The order of the low levels of two electrons on five charges 2/3 (trigonal bipyramid, R = 2.5 bohr)

Two electrons move in the continuum around fixed point charges: X(1) and X(2) are the poles of a trigonal bipyramid with every edge R, and X(3), X(4) and X(5) go round its equator, where R = 2.5. In atomic units Ĥ = h₁ + h₂ + 1/r₁₂, with h = −∇²/2 − (2/3)/r_X(1) − (2/3)/r_X(2) − (2/3)/r_X(3) − (2/3)/r_X(4) − (2/3)/r_X(5). Energies omit the Coulomb energy among the centres, 9·(4/9)/2.5 + (4/9)/4.082 ≈ 1.709. The point group is D3h, with X(1) at (0, 0, 2.04) and X(3) at (1.44, 0, 0) and the others placed by symmetry. Levels are numbered 1¹A₁′, 2¹A₁′, … in each sector. How much of their order can be proved?

Bounds are rounded outwards (lower ones down, upper ones up). Gaps come from the printed numbers.

The states of h below −0.271 are counted by the eigenvalues above 1 of its Birman–Schwinger kernel. Expanding that in 1425 Sturmians, with a bound on the rest, shows that eigenvalue number 30 is at most 0.941, so there are only 29: 6×a₁′ + 4×a₂″ + 6×e′ + 3×e″ + a₂′. Gaussian orbitals |i⟩ approximate those, and 2×a₁′ + e″ + e′ more allow for correlation. Bounds on their residuals prove h ≥ Σ eᵢ|i⟩⟨i| − 0.271(1 − P), where P projects on all 35. These are the main ones used below, with their radius about the centre of charge, their mean inverse distance from each kind of centre (which shows where they sit) and their e:

orbital | √⟨r²⟩ | ⟨1/r_X(1)⟩ | ⟨1/r_X(3)⟩ | e
1a₁′ | 1.79 | 0.49 | 0.60 | −1.4611
1a₂″ | 2.50 | 0.60 | 0.41 | −1.0513
1e′ | 2.42 | 0.37 | 0.54 | −0.9788
2a₁′ | 3.19 | 0.50 | 0.38 | −0.7404
3a₁′ | 3.9 | 0.31 | 0.32 | −0.6398
1e″ | 3.8 | 0.32 | 0.30 | −0.5725
2e′ | 3.8 | 0.27 | 0.34 | −0.5642
2a₂″ | 5.2 | 0.27 | 0.23 | −0.4944

Without repulsion a configuration has its bare energy, the sum of its e. A state with an electron outside P is only known to lie above −1.4611 − 0.271 = −1.7321, a ceiling on every bound from these orbitals. Bazley's projection restores part of the repulsion: by Cauchy–Schwarz, 1/r₁₂ is at least the operator that is (Q r₁₂ Q)⁻¹ on a set Q of configurations and 0 elsewhere, so that replacement lowers every level. Here Q holds all 1225 products, and the true Ĥ in the same space gives upper bounds (38 s). Each gap is relative to the level's distance below the one-electron ion at −1.461.

level | leading configuration (uncertified) | its bare energy | lower | upper | gap
1¹A₁′ | (1a₁′)² 93% | −1.4611 − 1.4611 = −2.9222 | −2.455 | −2.436 | 1.9%
1³A₂″ | 1a₁′ 1a₂″ 97% | −1.4611 − 1.0513 = −2.5124 | −2.188 | −2.180 | 1.1%
1³E′ | 1a₁′ 1e′ 97% | −1.4611 − 0.9788 = −2.4399 | −2.103 | −2.094 | 1.4%
1¹A₂″ | 1a₁′ 1a₂″ 90% | −1.4611 − 1.0513 = −2.5124 | −2.076 | −2.049 | 4.6%
1¹E′ | 1a₁′ 1e′ 86% | −1.4611 − 0.9788 = −2.4399 | −2.003 | −1.979 | 4.6%
1³A₁′ | 1a₁′ 2a₁′ 83% | −1.4611 − 0.7404 = −2.2015 | −1.904 | −1.894 | 2.3%
2¹A₁′ | 1a₁′ 2a₁′ 68% | −1.4611 − 0.7404 = −2.2015 | −1.893 | −1.880 | 3.1%
2³A₁′ | 1a₁′ 3a₁′ 81% | −1.4611 − 0.6398 = −2.1009 | −1.837 | −1.828 | 2.5%
3¹A₁′ | 1a₁′ 3a₁′ 74% | −1.4611 − 0.6398 = −2.1009 | −1.830 | −1.820 | 2.8%
1¹E″ | 1a₁′ 1e″ 72% | −1.4611 − 0.5725 = −2.0336 | −1.789 | −1.783 | 1.9%
1³E″ | 1a₁′ 1e″ 88% | −1.4611 − 0.5725 = −2.0336 | −1.774 | −1.767 | 2.3%
2¹E′ | 1a₁′ 2e′ 79% | −1.4611 − 0.5642 = −2.0253 | −1.772 | −1.765 | 2.3%
2³E′ | 1a₁′ 2e′ 83% | −1.4611 − 0.5642 = −2.0253 | −1.766 | −1.759 | 2.3%
2³A₂″ | 1a₁′ 2a₂″ 86% | −1.4611 − 0.4944 = −1.9555 | −1.753 | −1.745 | 2.8%

The same calculation puts every other level at −1.742 or above, so exactly 4·1 + 3·2 + 4·3 + 3·6 = 40 states lie lower, counting each level's spin and spatial degeneracy. The proved order is 1¹A₁′ < 1³A₂″ < 1³E′ < 1¹A₂″ < 1¹E′ < 1³A₁′ < 2¹A₁′ < {2³A₁′, 3¹A₁′} < 1¹E″ < {1³E″, 2¹E′, 2³E′} < 2³A₂″, with chains of overlapping enclosures in braces. Within braces, 1³E″ lies below 2³E′. Repulsion puts 1³E′ below 1¹A₂″, although 1a₁′ 1e′ starts 0.0725 above 1a₁′ 1a₂″.

Separate Temple–Lehmann bounds with correlated Gaussians narrow 1¹A₁′ to [−2.4407467, −2.4406926], 1³A₂″ to [−2.1817063, −2.1816455] and 1³E′ to [−2.096629, −2.096403].

Where one configuration makes up at least half of both a triplet and a singlet of the same symmetry, the best of these enclosures test Hund's rule. The means are those of the pure configuration in each spin:

configuration | levels | ⟨r₁₂⟩ | ⟨1/r₁₂⟩ | singlet − triplet | lower level
1a₁′ 1a₂″ | 1³A₂″, 1¹A₂″ | 3.26, 2.44 | 0.349, 0.529 | [0.1056455, 0.1327063] | triplet
1a₁′ 1e′ | 1³E′, 1¹E′ | 3.14, 2.42 | 0.364, 0.541 | [0.093403, 0.117629] | triplet
1a₁′ 2a₁′ | 1³A₁′, 2¹A₁′ | 3.44, 3.31 | 0.335, 0.416 | [0.001, 0.024] | triplet
1a₁′ 3a₁′ | 2³A₁′, 3¹A₁′ | 4.01, 3.92 | 0.289, 0.342 | [−0.002, 0.017] | undecided
1a₁′ 1e″ | 1³E″, 1¹E″ | 3.94, 3.90 | 0.295, 0.322 | [−0.022, −0.009] | singlet
1a₁′ 2e′ | 2³E′, 2¹E′ | 3.93, 3.88 | 0.297, 0.325 | [−0.013, 0.001] | undecided